Quenched free energy of a disordered antiferromagnetic Ising chain in a field

Ising spins ± sit on an infinite chain. A step adds a spin, with weight x if it differs from the last one, times u if it is +. Steps are independently of type A with (x, u) = (6, 2) or B with (x, u) = (4, 1), with probabilities 3/4 and 1/4. Bound γ = lim ⟨ln Z⟩/N = −βf per step.

Bounds are rounded outwards (lower ones down, upper ones up), as are the least and greatest ratios below. Gaps come from the printed numbers.

The state is the last spin, + or −. From the old state (row) to the new (column), the transfer matrices are A = [2 6; 12 1] and B = [1 4; 4 1].

By Jensen, averaging Z itself bounds γ from above: (3/4)A + (1/4)B = [7 22; 40 4]/4 has the characteristic polynomial 4λ² − 11λ − 213 and top eigenvalue (11 + √3529)/8 ≈ 8.8007, so γ ≤ 2.1749. Multiplying each type's matrix by some c > 0 only adds ⟨ln c⟩ to γ, but can improve this annealed bound (Morita). Annealing shifts the types' frequencies to 0.853 and 0.147, and c = (1, 2) counters that. It gives [8 26; 44 5]/4, with eigenvalue (13 + √4585)/8 ≈ 10.0891, and subtracting (1/4) ln 2 leaves γ ≤ 2.1382. Such weights on runs of 2, 3 and 4 steps give 2.13802, 2.137973 and 2.137954. From below, ln Z is convex in the entries' logarithms, so each entry may be replaced by its geometric mean: [1.6818 5.4216; 9.1180 1] has eigenvalue 8.3801, and γ ≥ 2.1258.

End the product of matrices with the column e = (3, 4), which doesn't change γ. A step M after the k steps W multiplies Z by a weighted mean of the ratios of WMe's components to We's, whatever came earlier. So the mean logarithms of the least and greatest ratio bound γ.
k = 0: Ae = (30, 40): 10; Be = (19, 16): 4 to 19/3. So (3/4) ln 10 + (1/4) ln 4 ≤ γ ≤ (3/4) ln 10 + (1/4) ln(19/3), or 2.073 ≤ γ ≤ 2.189.
k = 1: AAe = (300, 400): 10; ABe = (134, 244): 67/15 to 61/10; BAe = (190, 160): 10; BBe = (83, 92): 83/19 to 23/4. So (3/4) ln 10 + (3/16) ln(67/15) + (1/16) ln(83/19) ≤ γ ≤ (3/4) ln 10 + (3/16) ln(61/10) + (1/16) ln(23/4), or 2.099 ≤ γ ≤ 2.176.
k = 2: AAAe = (3000, 4000): 10; AABe = (1732, 1852): 463/100 to 433/75; ABAe = (1340, 2440): 10; ABBe = (718, 1088): 272/61 to 359/67; BAAe = (1900, 1600): 10; BABe = (1110, 780): 39/8 to 111/19; BBAe = (830, 920): 10; BBBe = (451, 424): 106/23 to 451/83. So 2.110 ≤ γ ≤ 2.162.
k = 3: AAAAe = (30000, 40000): 10; AAABe = (14576, 22636): 4.858 to 5.659; AABAe = (17320, 18520): 10; AABBe = (7964, 9704): 4.598 to 5.240; ABAAe = (13400, 24400): 10; ABABe = (6900, 14100): 345/67 to 705/122; ABBAe = (7180, 10880): 10; ABBBe = (3446, 5836): 4.799 to 5.364; BAAAe = (19000, 16000): 10; BAABe = (9140, 8780): 457/95 to 439/80; BABAe = (11100, 7800): 10; BABBe = (5070, 3960): 169/37 to 66/13; BBAAe = (8300, 9200): 10; BBABe = (4230, 5220): 423/83 to 261/46; BBBAe = (4510, 4240): 10; BBBBe = (2147, 2228): 4.760 to 557/106. The unrounded ratios give 2.121 ≤ γ ≤ 2.156.

Gaps are relative to the plain annealed bound's excess over the last row's midpoint, 0.0370.
k | sequences | γ ≥ | γ ≤ | gap | time
3 | 16 | 2.121 | 2.156 | 95% | <0.01 s
4 | 32 | 2.126 | 2.149 | 62% | <0.01 s
5 | 64 | 2.130 | 2.146 | 43% | <0.01 s
6 | 128 | 2.1327 | 2.1427 | 27% | <0.01 s
7 | 256 | 2.1347 | 2.1414 | 18% | <0.01 s
8 | 512 | 2.1356 | 2.1401 | 12% | <0.01 s
10 | 2,048 | 2.1369 | 2.1389 | 5.4% | <0.01 s
12 | 8,192 | 2.13749 | 2.13835 | 2.3% | 0.02 s
14 | 32,768 | 2.13774 | 2.13812 | 1.0% | 0.1 s
16 | 131,072 | 2.13785 | 2.13802 | 0.46% | 0.5 s
18 | 524,288 | 2.137900 | 2.137975 | 0.20% | 2 s

The periodic chain AABA = [4160 1210; 3260 2185] grows at 2.1481 per step, above γ. Long pure stretches, with eigenvalues 10 and 5, give 2.1293, below γ.